Which solvable potential comes closest to the smeared Cornell potential for charmonium?

In the continuum in three dimensions, H = −0.625∇² + V(r), in GeV and GeV⁻¹, for two quarks of mass 1.6, with V(r) = −0.6 erf(2r)/r + 0.18r. With n radial nodes, bound the levels (n = 0, ℓ = 1), (n = 1, ℓ = 0), (n = 0, ℓ = 2) and (n = 2, ℓ = 0) by pointwise comparison with solvable potentials. Errors, in brackets, are relative to the kinetic energy.

Bounds are rounded outwards (lower ones down, upper ones up). Errors and the gap come from the printed numbers.

Let U be V plus the centrifugal term. If U − W ≥ c everywhere, min–max puts each level above c plus W's level, and U − W ≤ c puts it below. Each c is proved in interval arithmetic, for rounded parameters. Only some of the forms tried are listed. On each side the last is the best, leaving aside any that barely improves on a simpler one. Errors are measured from the middle of the node count's interval.

For n = 0, ℓ = 1, U = −0.6 erf(2r)/r + 0.18r + 1.25/r², and a validated node count gives 0.6999 < E < 0.7000, with a kinetic energy near 0.386.
- The Coulomb form, W = 0.625[s(s − 1)/r² − b/r], has the level 0.625[−b²/(2n + 2s)²]. With s = 2 and b = 3: W = 1.25/r² − 1.875/r and U − W ≥ 0.9581, tightest at r ≈ 2.7. Adding 0.625[−(3/4)²] ≈ −0.3516 gives E ≥ 0.606 (24%).
- The Pöschl–Teller form, W = 0.625[α²s(s − 1)/sinh²(αr) − α²b(b + 1) sech²(αr)], has the level 0.625[−α²(b − s − 2n)²] if b > s + 2n. With α = 0.22, s = 1.69 and b = 5.97: W = 0.035274525/sinh²(0.22r) − 1.258729725 sech²(0.22r) and U − W ≥ 1.2426, tightest at r ≈ 1.7 and 3.8. Adding 0.625[−(0.22·4.28)²] ≈ −0.5541 gives E ≥ 0.688 (3.1%).
- From below, the search found no gain from moving s away from 2 in the Coulomb form.
- The oscillator form, W = 0.625[s(s − 1)/r² + b²r²], has the level 0.625[b(4n + 2s + 1)]. With s = 2 and b = 0.245: W = 1.25/r² + 0.037515625r² and U − W ≤ 0.0044, tightest at r ≈ 3.2. Adding 0.625[0.245·5] ≈ 0.76563 gives E ≤ 0.771 (18%).
- The trigonometric Rosen–Morse form, W = 0.625[s(s − 1)α²/sin²(αr) − bα cot(αr)], has the level 0.625[−b²/(2n + 2s)² + α²(n + s)²] inside a wall at π/α. With α = 0.34, s = 2.35 and b = 2.82: W = 0.229213125/sin²(0.34r) − 0.59925 cot(0.34r) and U − W ≤ 0.5367, tightest at r ≈ 1.7 and 4.0. Adding 0.625[0.799² − (2.82/4.7)²] ≈ 0.1740 gives E ≤ 0.711 (2.9%).
- From above, the search found no gain from moving s away from 2 in the oscillator form.
The gap is 6.0%. This is how far the two best curves lie from U:
r | 1.1 | 1.9 | 2.9 | 4.2 | 5.6
probability inside r | 2% | 15% | 49% | 86% | 98%
Pöschl–Teller, below | 0.0411 | 0.0014 | 0.0043 | 0.0021 | 0.0477
trigonometric Rosen–Morse, above | 0.0405 | 0.0019 | 0.0059 | 0.0005 | 0.0601

For n = 1, ℓ = 0, U = −0.6 erf(2r)/r + 0.18r, and a validated node count gives 0.8840 < E < 0.8841, with a kinetic energy near 0.445.
- Coulomb, with s = 1 and b = 3.02: W = −1.8875/r and U − W ≥ 0.9628, tightest at r ≈ 2.7. Adding 0.625[−(3.02/4)²] ≈ −0.3563 gives E ≥ 0.606 (62%).
- Pöschl–Teller, with α = 0.31, s = 0.81 and b = 4.73: W = −0.00924361875/sinh²(0.31r) − 1.62786793125 sech²(0.31r) and U − W ≥ 1.0331, tightest at r ≈ 0.58 and 4.3. Adding 0.625[−(0.31·1.92)²] ≈ −0.2214 gives E ≥ 0.811 (16%).
- Oscillator, with s = 1 and b = 0.205: W = 0.026265625r² and U − W ≤ 0.1502, tightest at r ≈ 4.1. Adding 0.625[0.205·7] ≈ 0.8969 gives E ≤ 1.048 (37%).
- Trigonometric Rosen–Morse, with α = 0.37, s = 1.37 and b = 2.22: W = 0.04337163125/sin²(0.37r) − 0.513375 cot(0.37r) and U − W ≤ 0.587, tightest at r ≈ 0.74 and 4.8. Adding 0.625[0.8769² − (2.22/4.74)²] ≈ 0.3435 gives E ≤ 0.931 (11%).

For n = 0, ℓ = 2, U = −0.6 erf(2r)/r + 0.18r + 3.75/r², and a validated node count gives 0.99851 < E < 0.99852, with a kinetic energy near 0.443.
- Coulomb, with s = 3 and b = 4.85: W = 3.75/r² − 3.03125/r and U − W ≥ 1.323, tightest at r ≈ 3.7. Adding 0.625[−(4.85/6)²] ≈ −0.4084 gives E ≥ 0.914 (19%).
- Pöschl–Teller, with α = 0.14, s = 2.64 and b = 11.5: W = 0.0530376/sinh²(0.14r) − 1.7609375 sech²(0.14r) and U − W ≥ 1.95506, tightest at r ≈ 2.6 and 5.4. Adding 0.625[−(0.14·8.86)²] ≈ −0.96162 gives E ≥ 0.9934 (1.2%).
- Oscillator, with s = 3 and b = 0.204: W = 3.75/r² + 0.02601r² and U − W ≤ 0.1545, tightest at r ≈ 4.1. Adding 0.625[0.204·7] ≈ 0.8925 gives E ≤ 1.047 (11%).
- Trigonometric Rosen–Morse, with α = 0.25, s = 3.66 and b = 4.91: W = 0.380296875/sin²(0.25r) − 0.7671875 cot(0.25r) and U − W ≤ 0.76283, tightest at r ≈ 2.6 and 5.1. Adding 0.625[0.915² − (4.91/7.32)²] ≈ 0.24206 gives E ≤ 1.0049 (1.4%).

For n = 2, ℓ = 0, U = −0.6 erf(2r)/r + 0.18r, and a validated node count gives 1.3239 < E < 1.3240, with a kinetic energy near 0.556.
- Pöschl–Teller, with α = 0.21, s = 0.78 and b = 8.24: W = −0.004729725/sinh²(0.21r) − 2.0985426 sech²(0.21r) and U − W ≥ 1.5591, tightest at r ≈ 0.59 and 6.2. Adding 0.625[−(0.21·3.46)²] ≈ −0.3300 gives E ≥ 1.229 (17%).
- Oscillator, with s = 1 and b = 0.166: W = 0.0172225r² and U − W ≤ 0.3613, tightest at r ≈ 5.7. Adding 0.625[0.166·11] ≈ 1.1413 gives E ≤ 1.503 (32%).
- Trigonometric Rosen–Morse, with α = 0.29, s = 1.55 and b = 2.98: W = 0.04480953125/sin²(0.29r) − 0.540125 cot(0.29r) and U − W ≤ 0.854, tightest at r ≈ 0.86 and 6.7. Adding 0.625[1.0295² − (2.98/7.1)²] ≈ 0.5523 gives E ≤ 1.407 (15%).

By these comparisons, the step from (n = 0, ℓ = 1) up to (n = 1, ℓ = 0) is between 0.10 and 0.25, which proves their order.